Saturation field of competing exchange on the stacked kagome lattice, J = (1, −2)

Spins 1/2 sit on the infinite stacked kagome lattice (identical layers directly above each other). Its 3D cell has three sites (A1 to A3), and A2(0,1,0) is A2 shifted by (0,1,0) cells. Each cell's nine bonds form two symmetry classes:
class 1, J₁ = 1: A1–A2, A1–A2(0,1,0), A1–A3, A1–A3(−1,1,0), A2–A3, A2–A3(−1,0,0) (in a layer, making sheets)
class 2, J₂ = −2: A1–A1(0,0,1), A2–A2(0,0,1), A3–A3(0,0,1) (between layers, making chains)
H = Σ J Sᵢ·Sⱼ − h Σ Sᶻᵢ counts each bond once, with ħ = 1. Bound h*, the least h at which the fully polarized state is a ground state.

Bounds are rounded outwards (lower ones down, upper ones up), and a tiny safety margin can shift even round values. Gaps come from the printed bounds.

Let p₁, p₂ average the singlet projector Π = 1/4 − S·S by class, and n average ν = 1/2 − Sᶻ. A cell's energy exceeds the polarized state's by −6p₁ + 6p₂ + 3hn. Since 0 ≤ Πᵢⱼ ≤ νᵢ + νⱼ, and the antiferromagnetic couplings sum to 4 at A1, h* ≤ 4.

Give a magnon, or one flipped spin, the amplitudes u = −1, 0, 1 on A1, A2, A3 in every cell. A bond's Π is then (Δu)²/2, and by class Σ(Δu)² is 4 × 1² + 2 × 2² = 12 and 0. So h* ≥ 12/(2 × 2) = 3.

A search for compact bound states of two, three or four magnons found none that beats one magnon.

Spread the coefficients of −6p₁ + 6p₂ + 3hn over a cluster to make an operator W, perhaps with added terms whose weights cancel over equivalent places. If W ≥ 0, then summing its symmetry copies shows that no state lies below the polarized one, so h* ≤ h. Here is one of 5 clusters tried with tuned weights, the best trade-off of bound and simplicity in its size range:
I, a class-2 bond with two of its ten neighbours: A1, A1(0,0,1), A2, A3
The table has the best h at which a search by Newton's method certified each, to 0.001, with the number of free weights in brackets.
cluster | sites | equal weights | tuned weights | added pair terms | added three-site terms | gap relative to 3.000 | seconds
I | 4 | 4.001 | 3.001 (3) | 3.001 (5) | 3.001 (6) | 0.033% | 0.2

At h = 3.01, number the sites of I from 1 to 4 and share out these weights evenly:
Π, class 1, total −6: −4 over 1–3, 1–4; −2 over 3–4
Π, class 2, total 6: 6 over 1–2
ν, total 9.03: 3 over 1; 0 over 2; 6.03 over 3, 4
With 1 to 4 flipped spins, W's lowest levels are 0.0030, 0.40, 3.0, 9.0. Interval Cholesky factorization proves W ≥ 0.0029 outside the polarized state, where it vanishes, so h* ≤ 3.01. The table's 3.001 comes from a separate certificate at that h, with the weights tuned to seven decimals.

The best upper bound is the table's entry for I with tuned weights, whose certificate isn't printed. So 3.000 ≤ h* ≤ 3.001. The two sides are only 0.001 apart.